A four-state model of the spin population of C6 in the aniline radical cation, bounded by hand

The aniline radical cation, C₆H₇N⁺, is the planar ring C(NH₂)–CH–CH–CH–CH–CH, numbered 1 to 6 in that order, with N7 on C1. The ring atoms lie on a circle in the yz plane, with z pointing from its centre to C1 and numbers increasing from +z towards +y, and outside bonds are radial (120° angles within substituents). Its bonds, and their symmetric copies, are C1–C2 = 1.44, C2–C3 = 1.38, C3–C4 = 1.42, C1–N7 = 1.34, N–H = 1.01 and C–H = 1.09 Å. Take the Coulomb Hamiltonian Ĥ of 7 π electrons (42 more are frozen) in 7 orbitals: π₁² π₂² π₃² π₄¹ of Hartree–Fock (ROHF) in cc-pVDZ, and the 3 virtual π combinations closest to the STO-3G space. A is the spin population of C6, n↑ − n↓ on that atom for the largest S_z, averaged over its C₂v images. Atomic orbitals are the valence STO-3G functions, projected on the active orbitals and Löwdin-orthogonalized.

Keep only the ROHF determinant Φ and the normalized parts π₂ → π₅ of ĤΦ, π₃ → π₆ of AΦ and π₃² → π₆² of ĤΦ. In that order, rounding defines a finite model. With rows separated by semicolons, the energy above Φ's, in 0.01 Eh, is
H = [0, 7, −2, 8; 7, 55, 1, 0; −2, 1, 33, 2; 8, 0, 2, 71],
and A = 0.1331 + 0.01B, with
B = [0, 4, 20, 0; 4, −10, 0, 0; 20, 0, 16, −20; 0, 0, −20, 0].
Enclose ⟨B⟩ in the lowest eigenvector ψ of H, whose eigenvalue is E₀. Bounds are rounded outwards.

The bounds on s² and 2sΔ, and the second proof's energy U, are rounded up before they are used. Widths and the percentage come from the printed numbers.

Without its first row and column, H has Gershgorin discs that start at 55 − 1 = 54, 33 − 1 − 2 = 30 and 71 − 2 = 69. By interlacing, its second eigenvalue is at least β = 30. The discs of B give −24 ≤ B ≤ 56. A trial vector with mean energy U and variance σ² is within an angle of ψ whose sine s obeys s² ≤ σ²/(σ² + (β − U)²). If B has mean b and variance Δ² in it, splitting ψ along and across it gives b − 2sΔ − s²(b + 24) ≤ ⟨B⟩ ≤ b + 2sΔ + s²(56 − b).

Φ itself has U = b = 0, σ² = 7² + 2² + 8² = 117 and Δ² = 4² + 20² = 416. So s² ≤ 117/(117 + 30²) ≈ 0.116, 2sΔ ≤ 13.9, and ⟨B⟩ lies in [−17, 21].

First-order perturbation theory gives (1, −7/55, 2/33, −8/71), and 20 times that rounds to v = (20, −3, 1, −2). Then v·v = 414, Hv = (−39, −24, −14, 20) and Bv = (8, 110, 456, −20), so U = −762/414 ≈ −1.84058, σ² = 2693/414 − U² ≈ 3.1171, b = 326/414 ≈ 0.787 and Δ² = 220500/414 − b² ≈ 532.0. So s² ≤ 3.1171/(3.1171 + 31.841²) ≈ 0.00307, 2sΔ ≤ 2.56, and ⟨B⟩ lies in [−1.9, 3.6].

Correcting each entry but the first by its residual over H_ii − U gives (20, −3 + 29.5/56.8, 1 + 12.2/34.8, −2 − 16.3/72.8), and 5 times that rounds to v = (100, −12, 7, −11). Then v·v = 10314, Hv = (−186, 47, −3, 33) and Bv = (92, 520, 2332, −140), so U = −19548/10314 ≈ −1.8952880, σ² = 37903/10314 − U² ≈ 0.082791, b = 20824/10314 ≈ 2.019 and Δ² = 5736688/10314 − b² ≈ 552.1. So s² ≤ 0.082791/(0.082791 + 31.895²) ≈ 8.14×10⁻⁵, 2sΔ ≤ 0.424, and ⟨B⟩ lies in [1.59, 2.45].

A second proof needs no gap. If H + λB − L is positive, its mean in ψ gives λ⟨B⟩ ≥ L − E₀ ≥ L − U, with U = −1.8952 from the last v. Each L is just under the lowest eigenvalue of H + λB, found numerically, at the best of 12 round λ of each sign. For λ = 0.01 and L = −1.8798 that matrix is [1.8798, 7.04, −1.8, 8; 7.04, 56.7798, 1, 0; −1.8, 1, 35.0398, 1.8; 8, 0, 1.8, 72.8798]. Eliminating from the last row up, exactly but shown rounded, leaves [1.00164, 7.04, −1.99759; 7.04, 56.7798, 1; −1.99759, 1, 34.99534], then [0.88762, 7.09708; 7.09708, 56.75122], and finally 0.88762 − 7.09708²/56.75122 ≈ 8×10⁻⁵. All pivots are positive, so ⟨B⟩ ≥ (−1.8798 + 1.8952)/0.01 = 1.54.

For λ = −0.01 and L = −1.9169 that matrix is [1.9169, 6.96, −2.2, 8; 6.96, 57.0169, 1, 0; −2.2, 1, 34.7569, 2.2; 8, 0, 2.2, 72.9169]. Eliminating from the last row up, exactly but shown rounded, leaves [1.03919, 6.96, −2.44137; 6.96, 57.0169, 1; −2.44137, 1, 34.69052], then [0.86738, 7.03038; 7.03038, 56.98807], and finally 0.86738 − 7.03038²/56.98807 ≈ 7×10⁻⁵. All pivots are positive, so ⟨B⟩ ≤ (−1.9169 + 1.8952)/(−0.01) = 2.17.

The second proof's interval is 1.4 times narrower than the first proof's best. Together they put ⟨B⟩ in [1.59, 2.17], and this model's ⟨A⟩ in [0.149, 0.1548]. Diagonalization (uncertified) gives E₀ = −1.8967, a second eigenvalue of 33.1 against β = 30, and ⟨B⟩ = 1.855, of whose size the width is 31%. With all ²B₁ states of these orbitals, ⟨A⟩ would be 0.198; the bounds cover neither the truncation nor the rounding.